Where Temple's bound loses for ¹A₁, ³A₁ and ³B₂ in BHe₂⁷⁺ (isosceles triangle with apex angle 90°, R = 1.5 bohr)

Two electrons move in the continuum around fixed nuclei: He(1) and He(2) are each a distance R from B, at an angle of 90°, where R = 1.5. In atomic units Ĥ = h₁ + h₂ + 1/r₁₂, with h = −∇²/2 − 2/r_He(1) − 5/r_B − 2/r_He(2). Energies omit the nuclear repulsion, 2·10/1.5 + 4/2.121 ≈ 15.219. The point group is C2v, with He(1) at (0, 1.06, −0.59), B at (0, 0, 0.47) and He(2) at (0, −1.06, −0.59). In each of the sectors ¹A₁ (totally symmetric), ³A₁ and ³B₂ (transforming like y), the levels are E₀ ≤ E₁ ≤ …, with each multiplet counted once. How is a trial function's residual spread over kinetic energy, and what does weighting it gain?

Bounds are rounded outwards (lower ones and ρ down, upper ones up), and gaps and percentages come from the printed numbers. Gaps, w and w·m are rounded up, and shares of ‖r‖² down.

Certified lower bounds on the levels of h include −15.181 (1a₁), −6.891 (2a₁), −6.489 (1b₂), −5.217 (3a₁), −4.897 (2b₂), −4.567 (4a₁) and −3.292 (3b₂). Their sums bound the levels of Ĥ, as the repulsion is positive. Bazley's projection, 1/r₁₂ ≥ (Q r₁₂ Q)⁻¹ with Q spanned by the pairs of 35 orbitals, restores part of it:

sector | some low configurations without repulsion | Bazley's E₀ ≥ | Bazley's E₁ ≥
¹A₁ | (1a₁)² −30.362, 1a₁ 2a₁ −22.072, 1a₁ 3a₁ −20.398 | −27.684 | −21.126
³A₁ | 1a₁ 2a₁ −22.072, 1a₁ 3a₁ −20.398, 1a₁ 4a₁ −19.748 | −21.200 | −19.373
³B₂ | 1a₁ 1b₂ −21.670, 1a₁ 2b₂ −20.078, 1a₁ 3b₂ −18.473 | −20.825 | −19.128

For a normalized ψ of K symmetrized correlated Gaussians, λ = ⟨Ĥ⟩ is an upper bound and r = (Ĥ − λ)ψ is the residual. If λ < ρ ≤ E₁, then (Ĥ − E₀)(Ĥ − ρ) ≥ 0, which gives Temple's E₀ ≥ λ − ‖r‖²/(ρ − λ). Even with half its kinetic energy, h is certified to stay above −32. So with T the electrons' kinetic energy and any s > 0, Ĥ + c ≥ (T + s)/2 for c = 64 + s/2. Dividing the product by Ĥ + c discounts the residual's short wavelengths, and gives the weighted bound E₀ ≥ λ − μ(ρ + c)/(ρ − λ) for a certified μ ≥ 2⟨r|(T + s)⁻¹|r⟩. Both norms are rounded up far enough to cover the rounding of λ.

Both norms come from m(t) = ⟨r|exp(−tT)|r⟩, in which kinetic energies above about 1/t are damped: ‖r‖² = m(0), and μ must be at least 2∫exp(−st)m(t)dt over t > 0. That integrand is convex, so trapezoids overestimate it, and any μ ≥ Σ w·m will do. The weight w is exp(−st) times the lengths of the intervals beside t, with 2/s for the unbounded one. Each sector's first table has m for several bases, and that sum for the largest, all rounded up. Its second compares some smaller bases' gaps with their error, estimated by the height δ of their λ above the best one.

¹A₁ has ρ = −21.126, s = 20 and c = 74:

t | m, K = 8 | m, K = 32 | m, K = 128 | w | w·m
0 | 98.0 | 16.0 | 2.82 | 5.00×10⁻⁸ | 1.41×10⁻⁷
5×10⁻⁸ | not computed | not computed | 0.564 | 2.00×10⁻⁷ | 1.13×10⁻⁷
2×10⁻⁷ | not computed | not computed | 0.123 | 9.50×10⁻⁷ | 1.17×10⁻⁷
1×10⁻⁶ | not computed | 4.96 | 0.0196 | 4.80×10⁻⁶ | 9.41×10⁻⁸
5×10⁻⁶ | not computed | 1.54 | 0.00493 | 1.90×10⁻⁵ | 9.37×10⁻⁸
2×10⁻⁵ | 44.5 | 0.546 | 0.00174 | 9.50×10⁻⁵ | 1.66×10⁻⁷
0.0001 | 15.4 | 0.129 | 0.000518 | 0.000480 | 2.49×10⁻⁷
0.0005 | 3.26 | 0.0262 | 0.000152 | 0.00189 | 2.88×10⁻⁷
0.002 | 0.868 | 0.00750 | 4.09×10⁻⁵ | 0.00913 | 3.74×10⁻⁷
0.01 | 0.132 | 0.00179 | 6.16×10⁻⁶ | 0.0393 | 2.43×10⁻⁷
0.05 | 0.0221 | 0.000273 | 7.52×10⁻⁷ | 0.0516 | 3.89×10⁻⁸

The sum is at most 1.92×10⁻⁶. With μ = 1.93×10⁻⁶ and λ = −27.3813959 the gap is 1.93×10⁻⁶·52.874/6.2553959 ≤ 0.0000164, against Temple's 2.82/6.2553959 ≤ 0.451. So E₀ ∈ [−27.3814123, −27.3813959].

K | λ | δ | ‖r‖² | μ | Temple gap/δ | weighted gap/δ
2 | −26.851 | 0.530 | 299 | 1.10 | 99 | 19
4 | −27.246 | 0.135 | 207 | 0.295 | 251 | 19
8 | −27.366 | 0.0154 | 98.0 | 0.0341 | 1020 | 19
16 | −27.3798 | 0.00160 | 32.5 | 0.00337 | 3248 | 18
32 | −27.38123 | 0.000166 | 16.0 | 0.000387 | 15409 | 20

³A₁ has ρ = −19.373, s = 20 and c = 74:

t | m, K = 16 | m, K = 64 | m, K = 256 | w | w·m
0 | 46.0 | 8.60 | 2.17 | 2.00×10⁻⁷ | 4.34×10⁻⁷
2×10⁻⁷ | not computed | not computed | 0.182 | 1.00×10⁻⁶ | 1.82×10⁻⁷
1×10⁻⁶ | not computed | not computed | 0.0347 | 4.80×10⁻⁶ | 1.67×10⁻⁷
5×10⁻⁶ | not computed | 0.820 | 0.00897 | 1.90×10⁻⁵ | 1.71×10⁻⁷
2×10⁻⁵ | 16.7 | 0.352 | 0.00365 | 9.50×10⁻⁵ | 3.47×10⁻⁷
0.0001 | 5.84 | 0.0897 | 0.00134 | 0.000480 | 6.44×10⁻⁷
0.0005 | 2.40 | 0.0227 | 0.000514 | 0.00189 | 9.72×10⁻⁷
0.002 | 0.775 | 0.00660 | 0.000207 | 0.00913 | 1.89×10⁻⁶
0.01 | 0.135 | 0.00147 | 4.98×10⁻⁵ | 0.0393 | 1.96×10⁻⁶
0.05 | 0.0241 | 0.000257 | 6.51×10⁻⁶ | 0.0516 | 3.36×10⁻⁷

The sum is at most 7.11×10⁻⁶. With μ = 7.11×10⁻⁶ and λ = −21.174975 the gap is 7.11×10⁻⁶·54.627/1.801975 ≤ 0.000216, against Temple's 2.17/1.801975 ≤ 1.21. So E₀ ∈ [−21.175191, −21.174975].

K | λ | δ | ‖r‖² | μ | Temple gap/δ | weighted gap/δ
2 | −20.599 | 0.576 | 188 | 0.871 | 266 | 67
4 | −20.993 | 0.182 | 134 | 0.255 | 454 | 47
8 | −21.106 | 0.0690 | 60.5 | 0.0806 | 506 | 37
16 | −21.162 | 0.0130 | 46.0 | 0.0235 | 1978 | 55
32 | −21.1734 | 0.00158 | 18.7 | 0.00313 | 6574 | 60

³B₂ has ρ = −19.128, s = 20 and c = 74:

t | m, K = 16 | m, K = 64 | m, K = 256 | w | w·m
0 | 40.2 | 5.78 | 1.96 | 2.00×10⁻⁷ | 3.92×10⁻⁷
2×10⁻⁷ | not computed | not computed | 0.172 | 1.00×10⁻⁶ | 1.72×10⁻⁷
1×10⁻⁶ | not computed | not computed | 0.0288 | 4.80×10⁻⁶ | 1.39×10⁻⁷
5×10⁻⁶ | not computed | 0.554 | 0.00724 | 1.90×10⁻⁵ | 1.38×10⁻⁷
2×10⁻⁵ | 13.4 | 0.203 | 0.00291 | 9.50×10⁻⁵ | 2.77×10⁻⁷
0.0001 | 5.09 | 0.0467 | 0.00111 | 0.000480 | 5.33×10⁻⁷
0.0005 | 1.98 | 0.0131 | 0.000393 | 0.00189 | 7.43×10⁻⁷
0.002 | 0.562 | 0.00423 | 0.000138 | 0.00913 | 1.26×10⁻⁶
0.01 | 0.111 | 0.00112 | 3.32×10⁻⁵ | 0.0393 | 1.31×10⁻⁶
0.05 | 0.0200 | 0.000201 | 4.94×10⁻⁶ | 0.0516 | 2.55×10⁻⁷

The sum is at most 5.22×10⁻⁶. With μ = 5.22×10⁻⁶ and λ = −20.794175 the gap is 5.22×10⁻⁶·54.872/1.666175 ≤ 0.000172, against Temple's 1.96/1.666175 ≤ 1.18. So E₀ ∈ [−20.794347, −20.794175].

K | λ | δ | ‖r‖² | μ | Temple gap/δ | weighted gap/δ
2 | −20.098 | 0.696 | 184 | 0.932 | 273 | 76
4 | −20.565 | 0.229 | 132 | 0.297 | 401 | 50
8 | −20.730 | 0.0642 | 88.7 | 0.106 | 862 | 57
16 | −20.784 | 0.0102 | 40.2 | 0.0188 | 2380 | 61
32 | −20.7930 | 0.00118 | 20.5 | 0.00234 | 10434 | 65

At most 2.72 m(t) of ‖r‖² can lie at kinetic energies T < 1/t, so the rest lies higher. That share is shown for the largest basis, using a lower bound on its ‖r‖². The table also gives the factors by which the error and the two norms fall as K grows, and the enclosure's width relative to the ionization energy (the ion's ground energy, from a separate trial function, less this level's upper bound: −15.173 + 27.381 = 12.208 for ¹A₁, −15.173 + 21.174 = 6.001 for ³A₁, −15.173 + 20.794 = 5.621 for ³B₂).

sector | share of ‖r‖² | K | δ falls by | μ by | ‖r‖² by | width | seconds for the largest basis
¹A₁ | 1 − 2.72·0.123/2.81 ≥ 88% at T > 5000000 | 8 → 32 | 93 | 88 | 6.1 | 0.00013% | 9.6
³A₁ | 1 − 2.72·0.182/2.16 ≥ 77% at T > 5000000 | 8 → 32 | 44 | 26 | 3.2 | 0.0036% | 34
³B₂ | 1 − 2.72·0.172/1.95 ≥ 76% at T > 5000000 | 8 → 32 | 54 | 45 | 4.3 | 0.0031% | 33